A ring of 19 squares around 1/6 of a flux quantum

· · · A B ·
· C D E F G
H I ○ ○ ○ J
K L ○ ○ M N
O P Q R S ·

A flux f = 1/6 threads the hole ○, and the lettered unit squares are field-free, with Neumann walls. Bound the lowest eigenvalue λ₁ of the continuum magnetic Laplacian.

Bounds, including those on the difference between two levels, are rounded outwards (lower ones down, upper ones up). Gaps and that difference come from the printed bounds.

For an upper bound, let ψ have constant modulus, and let its phase change only across the strips from the hole to the outside: D, J, Q and R of length 1; AE, BF, HI, KL, MN and MS of length 2. They cross at right angles in M, and add like resistors, to Σ1/length = 7, so λ₁ ≤ (π/3)²/(19×7) ≤ 0.00825.

From below, split ψ into its means on the squares and a remainder, which costs at least π². That gives 1/λ₁ ≤ 1/a + 1/π², where a is the lowest level of the squares' graph Laplacian, with the phase π/3 on PQ. Less 0.00439, that matrix has these Gaussian pivots:

square | neighbours | diagonal | pivot
A | B E | 1.99561 | 1.996
B | A F | 1.99561 | 1.495
C | D I | 1.99561 | 1.996
D | C E | 1.99561 | 1.495
E | A D F | 2.99561 | 1.657
F | B E G | 2.99561 | 1.251
G | F J | 1.99561 | 1.196
H | I K | 1.99561 | 1.996
I | C H L | 2.99561 | 1.660
J | G N | 1.99561 | 1.140
K | H L O | 2.99561 | 2.341
L | I K P | 2.99561 | 1.653
M | N S | 1.99561 | 1.996
N | J M | 1.99561 | 0.607
O | K P | 1.99561 | 1.373
P | L O Q | 2.99561 | 1.064
Q | P R | 1.99561 | 1.056
R | Q S | 1.99561 | 1.048
S | M R | 1.99561 | 6.3×10⁻⁵

All 19 are positive, so a > 0.00439 and λ₁ ≥ 0.00438. On Crouzeix–Raviart triangles of diameter h:

h | edges | Liu's bound | linear Ritz | gap/Ritz | time
1 | 130 | 0.00498 | 0.00630 | 21% | 10 ms
1/2 | 488 | 0.00529 | 0.00583 | 9.3% | 30 ms
1/4 | 1888 | 0.00543 | 0.00566 | 4.1% | 50 ms
1/8 | 7424 | 0.005499 | 0.005584 | 1.5% | 0.2 s

Given Liu's bound on a higher level, Lehmann–Goerisch with quartic elements encloses two.

f | graph bound | given | λ₁ | λ₂ | strips' bound
1/16 | 0.000619 | λ₃ ≥ 0.233 | 0.0007811 to 0.0007812 | 0.1579 to 0.1581 | π²/8512 ≤ 0.00116
1/8 | 0.00246 | λ₃ ≥ 0.249 | 0.003120 to 0.003121 | 0.1436 to 0.1437 | π²/2128 ≤ 0.00464
1/6 | 0.00438 | λ₃ ≥ 0.261 | 0.005540 to 0.005541 | 0.1325 to 0.1326 | π²/1197 ≤ 0.00825
1/4 | 0.00981 | λ₃ ≥ 0.288 | 0.01240 to 0.01241 | 0.1099 to 0.1100 | π²/532 ≤ 0.0186
3/8 | 0.0215 | λ₃ ≥ 0.322 | 0.02747 to 0.02748 | 0.07868 to 0.07869 | 9π²/2128 ≤ 0.0418
7/16 | 0.0284 | λ₃ ≥ 0.332 | 0.03649 to 0.03650 | 0.06550 to 0.06551 | 7π²/1216 ≤ 0.0569
1/2 | 0.0325 | λ₃ ≥ 0.336 | 0.04250 to 0.04251 | 0.05809 to 0.05811 | π²/133 ≤ 0.0743

At f = 1/2 they avoid crossing by 0.0155 to 0.0157, and the lower quartic state has these probabilities, in percent and uncertified:

  ·   ·   · 6.1 5.3   ·
  · 8.8 7.7 6.2 4.5 2.8
9.2 8.9   ○   ○   ○ 1.1
8.8 8.3   ○   ○ 0.1 0.1
8.3 7.1 4.4 1.8 0.5   ·